One qubit and one mode with transverse coupling

With Pauli matrices X, Y, Z and an untruncated oscillator a, in units of a's quantum,
H = Z + a†a + X(a + a†).
Bound the ground energy E from below, by sums of squares and by constraints on the ground state's moments.

Bounds are rounded outwards (lower ones down, upper ones up). Gaps and percentages come from the printed numbers, unless stated otherwise.

H is real and commutes with Z(−1)^(a†a). A Ritz state with up to 10 quanta gives E ≤ −1.4365453, which is S ≈ 0.437 below the uncoupled level at −1.000. Dropping the square A†A with A = X + a leaves −1 + Z, so E ≥ −2.0000, a gap of 1.3 S.

Any other squares A†A may be dropped too, if what remains acts on the qubit alone. Letting A combine a, a† and qubit operators of the same symmetry gives −1.5287, closing 84% of that gap. Further terms in A, the best pair first:
Za and Za†: −1.4582, 96% closed.

Rounded, such a certificate is H = R + Σ Qᵢⱼvᵢ†vⱼ, with Q positive semidefinite and given by its lower triangle:
v = (X, iY, a, a†, Za, Za†),
Q = [0.69; −0.55, 0.69; 0.38, −0.12, 0.45; 0.12, −0.12, 0, 0.05; −0.12, 0.38, 0.05, 0, 0.45; −0.12, 0.12, 0, −0.05, 0, 0.05].
Expanding reproduces H's terms with oscillators, here up to adjoints:
Xa: 0.38 + 0.12 + 0.38 + 0.12 = 1
a†a: 0.45 + 0.05 + 0.45 + 0.05 = 1
iYa: 0.12 − 0.12 + 0.12 − 0.12 = 0
Za†a: 2·0.05 − 2·0.05 = 0
What remains is R = −1.48, so E ≥ −1.48. This short version closes 92% of the first gap.

Allowing every A that is linear in the oscillator is the same as minimizing ⟨H⟩ over moments of degree 2 with all ⟨A†A⟩ ≥ 0, and gives −1.4582. An eigenstate also has ⟨[H, O]⟩ = 0, which that optimum violates. For example, with shares from unrounded bounds:
[H, Xa] = −1 − Xa + 2iYa has the mean 0.080. Imposed alone, it closes 19% of what is left.
[H, iYa] = −Z + 2Xa − iYa − 2(Za² + Za†a) has the mean 0.080. Imposed alone, it closes 1.6% of what is left.
A ground state has ⟨O†[H, O]⟩ ≥ 0 as well, since O cannot lower its energy. One case limits the fourth moment:
O = a²: ⟨2Xa†²a + 2a†²a²⟩ ≤ 0.

In the table O runs over the products whose commutator fits the degree, and ⟨Oᵢ†[H, Oⱼ]⟩ is a positive matrix.
constraints | moments | lower bound | gap/S | time
degree 2: squares | 7 | −1.4582 | 0.050 | 7 ms
and [H, O] | 7 | −1.4450 | 0.019 | 9 ms
and O†[H, O] | 7 | −1.4450 | 0.019 | 10 ms
degree 4: squares alone | 17 | −1.4582 | 0.050 | 20 ms
and O†[H, O] for O = a² | 17 | −1.4376 | 0.0024 | 10 ms
and [H, O] | 17 | −1.43702 | 0.0011 | 20 ms
and O†[H, O] | 17 | −1.436570 | 5.7e-5 | 40 ms
Squares of degree 4 alone gain nothing, as their quartic terms cannot cancel. The solver's residuals are bounded with the ground state's ‖aᵏψ‖ ≤ 1, which follows from taking those powers for O. Maximizing ⟨H⟩ under the last row's constraints gives E ≤ −1.4365388 with no trial state.

With ⟨H⟩ held below the Ritz bound, the sixth row encloses these moments of the equal mixture of ground states:
moment | first row's optimum (uncertified) | proved
⟨Z⟩ | −0.661 | [−0.688, −0.685]
⟨Xa⟩ | −0.639 | [−0.573, −0.570]
⟨a²⟩ | 0.639 | [0.570, 0.573]
⟨a†a⟩ | 0.481 | [0.391, 0.395]